Branching on symmetry in a 2-RDM bound: 7 electrons in 7 orbitals of the radical cation of vinylamine

C₂H₅N⁺, the radical cation of vinylamine (SMILES C=CN, with its heavy atoms numbered from the left). Bond lengths in Å: C1–C2 1.39; C2–N 1.31; C1–H4, C1–H5 1.08. We keep 7 electrons in 7 localized ROHF/def2-SVP orbitals of the doublet, and freeze the other 16. Filled in the mean field: 1 = σ(C1–H4), 2 = σ(C1–H5), 3 = π(C2–N). Half filled: 4 = p(C1) − p(N). Empty: 5 = π*(C1–C2–N), 6 = σ*(C1–H4), 7 = σ*(C1–H5).

H = Σ h_pq E_pq + ½ Σ (pq|rs)(E_pq E_rs − δ_qr E_ps), where E_pq = a_p†a_q + b_p†b_q, and a and b annihilate up and down electrons. Our bounds are for this finite model, defined by these rounded integrals, with h_pq = h_qp, (pq|rs) = (qp|rs) = (rs|pq) and all others zero. Repulsion integrals under 10 were replaced by their mean field. All energies are in millihartree.
h11 = −3308, h22 = −3256, h33 = −2438, h44 = −2808, h55 = −2331, h66 = −2375, h77 = −2327, h12 = −122, h16 = −311, h17 = −29, h26 = −54, h27 = −330, h34 = −187, h35 = −1, h45 = −276, h67 = −7
(11|11) = 712, (11|22) = 410, (11|33) = 229, (11|44) = 419, (11|55) = 325, (11|66) = 646, (11|77) = 409, (22|22) = 713, (22|33) = 206, (22|44) = 419, (22|55) = 323, (22|66) = 413, (22|77) = 646, (33|33) = 525, (33|44) = 310, (33|55) = 415, (33|66) = 222, (33|77) = 204, (44|44) = 451, (44|55) = 392, (44|66) = 406, (44|77) = 404, (55|55) = 488, (55|66) = 317, (55|77) = 313, (66|66) = 645, (66|77) = 410, (77|77) = 646
(12|12) = 15, (14|14) = 29, (15|15) = 13, (16|16) = 152, (17|17) = 19, (24|24) = 29, (25|25) = 13, (26|26) = 20, (27|27) = 152, (34|34) = 58, (35|35) = 90, (45|45) = 97, (46|46) = 18, (47|47) = 18, (67|67) = 19
(11|12) = 14, (11|16) = 10, (11|26) = 27, (11|27) = 98, (11|34) = 50, (11|45) = 109, (22|12) = 16, (22|16) = 98, (22|17) = 27, (22|27) = 11, (22|34) = 59, (22|35) = −12, (22|45) = 112, (33|16) = 21, (33|17) = −13, (33|27) = 30, (33|34) = −74, (33|35) = 43, (33|45) = −93, (33|67) = −11, (44|16) = 86, (44|27) = 87, (44|34) = 43, (44|45) = 68, (44|67) = −13, (55|16) = 60, (55|27) = 61, (55|34) = 22, (55|35) = −56, (55|45) = −37, (55|67) = −14, (66|16) = −12, (66|26) = 21, (66|27) = 99, (66|34) = 49, (66|45) = 104, (77|12) = 10, (77|16) = 98, (77|17) = 21, (77|27) = −15, (77|34) = 55, (77|35) = −11, (77|45) = 106
(12|17) = 15, (12|26) = 15, (12|45) = 10, (12|67) = 13, (14|15) = 19, (14|24) = 13, (14|25) = 10, (14|46) = 19, (14|56) = 14, (15|24) = 10, (15|46) = 13, (15|56) = 10, (16|27) = 40, (16|34) = 18, (16|45) = 36, (17|26) = 13, (17|67) = 16, (24|25) = 19, (24|47) = 19, (24|57) = 14, (25|47) = 13, (25|57) = 10, (26|67) = 16, (27|34) = 15, (27|45) = 35, (34|35) = −57, (34|45) = 37, (46|56) = 13, (47|57) = 12

We want a narrow window on the energy E of the lowest doublet. Does symmetry help more than further positivity conditions? The variational 2-RDM (two-electron reduced density matrix) lower bound, or bootstrap, is a semidefinite program. Its unknowns are the one- and two-body moments (expectation values), and it minimizes ⟨H⟩ under conditions that the true state meets. The moments that it finds, the minimizer, need not be those of any state. They can be taken real, and averaged over spin rotations and the changes of orbitals' signs that leave H unchanged. For an open shell, averaging over rotations makes the program smaller but the bound weaker. We start with the sum rules ⟨N⟩ = 7, ⟨E_pq N⟩ = 7⟨E_pq⟩ and ⟨S²⟩ = ¾, and with ⟨O†O⟩ ≥ 0 for every O that removes two electrons (the P condition), adds two (Q) or moves one (G). Our plan from the start is to branch on a symmetry. In the first step we compare that with some cheap conditions, and then we set a target for the gap. At each later step we try further conditions, going on to larger ones, up to a limit, if none gains much. We shortlist them by their results, and from that list keep the cheapest that meets the target, or else the cheapest that gains at least three quarters as much as the best.

For orbital 1, say, α1 = a1†a1, β1 = b1†b1, α1′ = 1 − α1, n1 = E11, m1 = 2 − n1, S1 is its spin, and s1 and d1 project on single and double occupation. A configuration lists the number of electrons in each orbital. The upper bound comes from a trial state, here the lowest doublet eigenvector, at −13383.887. Its main configurations, with their weights rounded down, are 2221000 94.6%, 2211100 1.0%, 2201200 0.94%, 2212000 0.70%, 2021002 0.69%, 0221020 0.68%. Numbers are computed in floating point unless they are called proved. Proved bounds are rounded outwards. Unproved energies and gains can be off by 1 in their last digit, as we round them so that they add up. Working uses the printed numbers, an expectation value given without working uses the unrounded moments, and a 0 may be a small number rounded.

Step 1. P, Q and G give −13394.482, which leaves a gap of 10.595. We show a few of the moments, rounded, in units of 10⁻⁴. We mostly pick ones that differ a lot from the trial state's, or that a test below depends on.
moment | meaning | trial state | minimizer
d5 | π*(C1–C2–N) doubly occupied | 100 | 211
m1n5 | holes in σ(C1–H4) times electrons in π*(C1–C2–N) | 23 | 205
n5n6 | electrons in π*(C1–C2–N) times electrons in σ*(C1–H4) | 16 | 199
n5n7 | electrons in π*(C1–C2–N) times electrons in σ*(C1–H5) | 16 | 194
S4·S5 | spin correlation of orbital 4 and π*(C1–C2–N) | −73 | −100
E61² | a pair from σ(C1–H4) to σ*(C1–H4) | −1688 | −1880
E72² | a pair from σ(C1–H5) to σ*(C1–H5) | −1695 | −1891
Against the trial state, the minimizer changes the terms of H that move no electrons by +14.12. Among the others, it saves most on moving a pair from σ(C1–H5) to σ*(C1–H5) (−2.98), then a pair from σ(C1–H4) to σ*(C1–H4) (−2.92), then a pair from π(C2–N) to π*(C1–C2–N) (−2.71).

To find the numbered tests, we scan thousands of simple inequalities at the minimizer, and pick a few that it breaks, favouring short ones with a large estimated gain.

(1) X = α4 + α5 − β5 takes integer values, so X(X − 1) ≥ 0.
⟨½X(X − 1)⟩ = ⟨β5 + α4α5 − α4β5 − α5β5⟩ = 222 + 66 − 132 − 211 = −55, which is impossible. The trial state gives 42. Mixing in 55/97 ≈ 57% of the trial state would repair it, so alone it can close at most that much of the gap.

Erdahl's T1 condition is ⟨O†O + OO†⟩ ≥ 0 for any sum O of products of three annihilators. The three-body terms cancel. T2 is like T1, but for products of a creator followed by two annihilators. T2′ extends T2 by letting each of its two squares add its own single annihilators, on any of the same orbitals, to O. Braces limit O to some orbitals. Three sets in braces give the orbitals for each of O's three factors. Doublet or quartet limits O to that spin.
A condition's cost is its number of Lagrange multipliers: one for an equation or inequality, and r(r + 1)/2 for each spin block with r rows, which makes 3724 for P, Q and G. Its least eigenvalue is that of its matrix at the current minimizer, in the moments' units, with a row for each distinct product of operators. Its gain is the rise in the bound when we add it and solve again.
To search for good orbitals for a type of condition, we estimate the gains of many choices, solve with up to three of the most promising, and list the best. Other candidates may just take the orbitals of a numbered test. In all we solve with 13 conditions, and list 6.
condition | cost | least eigenvalue | gain
(1) alone | 1 | – | 0.344
(1) for every choice of orbitals | 42 | – | 0.345
quartet T2 on {3,5}†{2,4,5,7}{3,4,5,7} | 210 | −73 | 0.785
T2′ on {3,4,5}†{5}{3,4,5} | 252 | −86 | 1.633
quartet T2 on {3,4,5,7} | 300 | −90 | 1.268
T1 on {1,4,5}{2,3,5}{2,3,5,7} | 981 | −56 | 2.798

Now consider symmetry. Every term of H changes the number of electrons in {3,4,5} by an even amount, so an eigenstate can be taken to have a definite parity there, which is that of the number of singly occupied orbitals.
{3,4,5} is odd in the trial state, which requires four inequalities. The minimizer does worst on −1 + s3 + s4 + s5 ≥ 0, with ⟨−1 + s3 + s4 + s5⟩ = −10000 + 162 + 9821 + 22 = 5, which passes this test.

We can ask that a few orbitals have a positive reduced density matrix, with only the electron numbers and spins that the other orbitals can complete. Its higher moments are new unknowns, shared with any other condition on those orbitals.
We can add the density matrix of such a set with both parities, or branch: solve once with only its even states and once with only its odd ones, and take the lower of the two bounds.
orbitals | both parities | even | odd | gain
{3,4,5} | −13392.273 | −13172.297 | −13391.900 | 2.582
As planned, we branch on {3,4,5}, which gains less than the best of the conditions above, even though we put a low cap on their cost. The density matrix with both parities already gives 2.209 of that gain. Adding all of T1 instead would gain 7.968 at a cost of 6958. The even branch is already above the trial state, so only the odd one needs more work, and its gap is 8.013. We set a target of 1. From now on, a density matrix keeps only the states that can occur in that branch.

Step 2.
moment | meaning | trial state | minimizer
d7 | σ*(C1–H5) doubly occupied | 74 | 108
m1n6 | holes in σ(C1–H4) times electrons in σ*(C1–H4) | 324 | 432
m2n5 | holes in σ(C1–H5) times electrons in π*(C1–C2–N) | 23 | 206
n5n7 | electrons in π*(C1–C2–N) times electrons in σ*(C1–H5) | 16 | 199
E72² | a pair from σ(C1–H5) to σ*(C1–H5) | −1695 | −1858

The negative eigenvalues of the whole T1 matrix, over spin orbitals, add up to −1652 in those units, with most weight on products of the orbitals 146 (8%), 247 (7%), 257 (6%) and 156 (5%). Those of T2 add up to −8175, led by 4†16 (2%), 4†27 (2%), 1†14 (2%) and 7†27 (2%).

(2) This tests the amplitude for moving an electron from σ(C1–H4) to σ*(C1–H4) with the T1 operators u = a1b4a6, v = a1b5a6 and w = a1b1a4, writing (u,v) for ⟨u†v + vu†⟩.
(u,u) = ⟨α1β4α6 + α1′β4′α6′⟩ = ⟨α1′ − α1′β4 − α1′α6 + β4α6⟩ = 113 − 54 − 110 + 56 = 5
(v,v) = ⟨α1β5α6 + α1′β5′α6′⟩ = ⟨α1′ − α1′β5 − α1′α6 + β5α6⟩ = 113 − 52 − 110 + 48 = −1, which is already impossible
(w,w) = ⟨α1β1α4 + α1′β1′α4′⟩ = ⟨α4 + α1′β1′ − α1′α4 − β1′α4⟩ = 5062 + 104 − 60 − 54 = 5052
(u,v) = ⟨−b5†b4α1′ + b5†b4α6⟩ = −12 + 11 = −1
(u,w) = ⟨a6†b4†b1a4⟩ = −271
(v,w) = ⟨a6†b5†b1a4⟩ = −181
For O = 11u + 10v + w, (O,O) = 121(5) + 100(−1) + 5052 + 220(−1) + 22(−271) + 20(−181) = −4245, which is impossible. The trial state gives 2834. So alone it can close at most 4245/7079 ≈ 60% of the gap.

(3) This tests the amplitude for moving an electron from σ(C1–H5) to σ*(C1–H5) with the T2 operators u = b7†a2a7 and v = b4†a4a7.
(u,u) = ⟨α2α7β7′ + α2′α7′β7⟩ = ⟨α7 − α2′α7 + α2′β7 − α7β7⟩ = 110 − 109 + 107 − 108 = 0
(v,v) = ⟨α4β4′α7 + α4′β4α7′⟩ = ⟨β4 − α4β4 + α4α7 − β4α7⟩ = 5062 − 129 + 55 − 57 = 4931
(u,v) = ⟨−a4†b7†b4a2⟩ = 267
For O = 20u − v, (O,O) = 400(0) + 4931 − 40(267) = −5749, which is impossible. The trial state gives 3681.

A density matrix has a row for each allowed state. Higher moments are chosen to make the least eigenvalue as large as possible, even where kept conditions share them.
We solve with 18 conditions, and list 10.
condition | cost | least eigenvalue | gain
(2) alone | 1 | – | 0.383
T2 on {4,7}†{7}{2,4} | 46 | −15 | 0.206
density matrix of {1,4,6} | 105 | −3.5 | 0.700
(3) for every choice of orbitals | 210 | – | 0.659
T1 on {1,4,5,6} | 220 | −43 | 1.330
T2′ on {1,4,6} | 606 | −47 | 0.610
T2 on {1,2,6,7}†{1,2}{6,7} | 664 | −22 | 1.567
quartet T2 on {1,2,4,5}†{1,4,6,7}{2,4,6,7} | 820 | −30 | 1.706
T1 on {1,2}{1,2,6,7}{1,2,4,5,6} | 925 | −33 | 3.046
T1 on {1,4,5}{2,3,5}{2,3,5,7} | 981 | −31 | 1.222
We keep T1 on {1,2}{1,2,6,7}{1,2,4,5,6}, and the gap falls to 4.967.

Step 3.
moment | meaning | trial state | minimizer
m2m3 | holes in σ(C1–H5) times holes in π(C2–N) | 11 | 164
m3n7 | holes in π(C2–N) times electrons in σ*(C1–H5) | 11 | 173
S1·S2 | spin correlation of σ(C1–H4) and σ(C1–H5) | −7 | −23
S3·S7 | spin correlation of π(C2–N) and σ*(C1–H5) | 0 | 24
E52E74 | electrons from σ(C1–H5) to π*(C1–C2–N) and from orbital 4 to σ*(C1–H5) | −44 | −219

The negative eigenvalues of T1 add up to −909, led by 136 (8%), 345 (8%), 237 (7%) and 247 (6%). Those of T2 add up to −4472, led by 4†16 (3%), 4†27 (2%), 1†14 (2%) and 2†24 (2%).

(4) X = β1′ + β2′ + α4 − α1′ − α2′ takes integer values, so X(X − 1) ≥ 0.
⟨½X(X − 1)⟩ = ⟨α1′ + α2′ − α1′β1′ + α1′α2′ − β1′α2′ − α1′β2′ + β1′β2′ − α1′α4 + β1′α4 − α2′β2′ − α2′α4 + β2′α4⟩ = 110 + 107 − 92 + 14 − 29 − 29 + 14 − 62 + 53 − 91 − 71 + 61 = −15, which is impossible. The trial state gives 20.1.

(5) While π(C2–N) holds one electron, the other orbitals have spin 0 or 1, to make ½ in all. Then S3·S = ½(S² + S3² − (S − S3)²) is ¾ or −¼. So S3·S ≤ ¾ s3.
⟨S3·S⟩ = ⟨¾ s3 + S1·S3 + S2·S3 + S3·S4 + S3·S5 + S3·S6 + S3·S7⟩ = ¾(192) + 3 + (−1) + (−25) + 18 + 15 + 24 = 178
⟨¾ s3 − S3·S⟩ = ¾(192) − 178 = −34, which is impossible. The trial state gives 6. So alone it can close at most 34/40 ≈ 85% of the gap.

We solve with 31 conditions, and list 12. From a long list like this one we also drop some at random, but never the best of all.
condition | cost | least eigenvalue | gain
(5) alone | 1 | – | 0.188
(5) for every choice of orbitals | 7 | – | 0.188
density matrix of {1,2,4} | 105 | −0.58 | 0.211
density matrix of {1,2,7} | 105 | −0.77 | 0.301
T2′ on {1,2,7} | 606 | −9.0 | 0.218
quartet T2 on {1,2,4,5}†{1,4,6,7}{2,4,6,7} | 820 | −18 | 0.739
T1 on {1,2,3,4,5} | 875 | −21 | 0.701
quartet T2 on {1,2,4,5}†{1,4,5,6,7}{2,4,5,6,7} | 1830 | −19 | 1.010
T2′ on {1,2,4}†{1,2}{4,5,6,7} | 2130 | −19 | 0.609
T1 on {1,2,4,5,6,7} | 2695 | −26 | 1.645
T2 on {1,2,4,5}†{1,2,6,7}{1,2,5,6,7} | 5476 | −31 | 1.099
all of T1 | 6958 | −40 | 2.684
We keep all of T1, and the gap falls to 2.283.

Step 4.
moment | meaning | trial state | minimizer
m2m3 | holes in σ(C1–H5) times holes in π(C2–N) | 11 | 94
m3n6 | holes in π(C2–N) times electrons in σ*(C1–H4) | 12 | 76
m3n7 | holes in π(C2–N) times electrons in σ*(C1–H5) | 11 | 81
E51E64 | electrons from σ(C1–H4) to π*(C1–C2–N) and from orbital 4 to σ*(C1–H4) | −39 | −135
E52E74 | electrons from σ(C1–H5) to π*(C1–C2–N) and from orbital 4 to σ*(C1–H5) | −44 | −146
Against the trial state, the minimizer changes the terms of H that move no electrons by +3.13. Among the others, it saves most on moving two electrons from σ(C1–H5) and orbital 4 to π*(C1–C2–N) and σ*(C1–H5) (−0.83), then two electrons from σ(C1–H4) and orbital 4 to π*(C1–C2–N) and σ*(C1–H4) (−0.82), then a pair from σ(C1–H5) to σ*(C1–H5) (−0.50).

The whole T1 matrix has hardly any negative part. The negative eigenvalues of T2 add up to −671, led by 4†35 (6%), 5†45 (5%), 6†16 (4%) and 2†27 (3%).

We solve with 10 conditions, and list 6.
condition | cost | least eigenvalue | gain
density matrix of {1,2,6,7} | 483 | −0.39 | 0.378
T2′ on {1,2,6} | 606 | −3.7 | 0.015
T1 on {1,2,4,5,6,7} | 2695 | 0.02 | 0.000
T2 on {1,2,4,5,6,7}†{1,2}{4,5,6,7} | 5832 | −6.4 | 0.091
T2′ on {1,3,4,5,6} | 10455 | −17 | 0.264
T2′ on {1,2,4,5,6,7}†{1,2,4,7}{1,2,4,6,7} | 14076 | −20 | 0.745
The last addition has cut the gain of T1 on {1,2,4,5,6,7} from 1.645 to 0.000. We keep T2′ on {1,2,4,5,6,7}†{1,2,4,7}{1,2,4,6,7}, and the gap falls to 1.538.

Step 5.
moment | meaning | trial state | minimizer
m1m3 | holes in σ(C1–H4) times holes in π(C2–N) | 12 | 42
m2m3 | holes in σ(C1–H5) times holes in π(C2–N) | 11 | 45
m3n6 | holes in π(C2–N) times electrons in σ*(C1–H4) | 12 | 50
E51E64 | electrons from σ(C1–H4) to π*(C1–C2–N) and from orbital 4 to σ*(C1–H4) | −39 | −97
E52E74 | electrons from σ(C1–H5) to π*(C1–C2–N) and from orbital 4 to σ*(C1–H5) | −44 | −100

The whole T1 matrix has hardly any negative part. The negative eigenvalues of T2 add up to −218, led by 4†35 (12%), 5†45 (9%), 3†34 (6%) and 5†35 (4%).

We solve with 11 conditions, and list 6.
condition | cost | least eigenvalue | gain
density matrix of {1,2,6,7} | 483 | −0.14 | 0.145
density matrix of {1,4,5,6} | 929 | −0.13 | 0.137
T1 on {1,2,3,4,5,6} | 2695 | 0.05 | 0.000
T2′ on {1,4,5,6} | 2928 | −0.95 | 0.006
T2 on {1,2,3,4,5,7}†{1,3,4,5,7}{2,3,4,5,6} | 36936 | −13 | 0.308
all of T2 | 69874 | −15 | 0.743
We keep all of T2, and the gap falls to 0.795.

That meets the target. Without branching, the same additions and the density matrix of {3,4,5} with both parities would leave 0.861. For comparison, the odd branch would leave 2.283 with all of T1 at a cost of 6958, or 0.195 with all of T2′ at a cost of 74781.

For the member of the multiplet with Sz = S, which S₊ annihilates, instead of the average over rotations, P, Q and G alone would cost 10675 and leave an energy gap of 4.355.

For the conditions that we kept, the Lagrange multipliers write H as a constant plus terms with nonnegative expectation values (a sum-of-squares certificate, too long to print). Rounding them and the trial state, checking in exact arithmetic and rounding the result outwards proves that the even branch is at least −13172.298, and that −13384.682 ≤ E ≤ −13383.886.
Evaluating the certificate in the trial state shows where the remaining gap is, rounded so as to add up: 0.026 in P, 0.014 in Q, 0.158 in G, 0.016 in the density matrix of {3,4,5}, 0.072 in all of T1, 0.102 in T2′ on {1,2,4,5,6,7}†{1,2,4,7}{1,2,4,6,7} and 0.407 in all of T2. The other condition has under 0.001.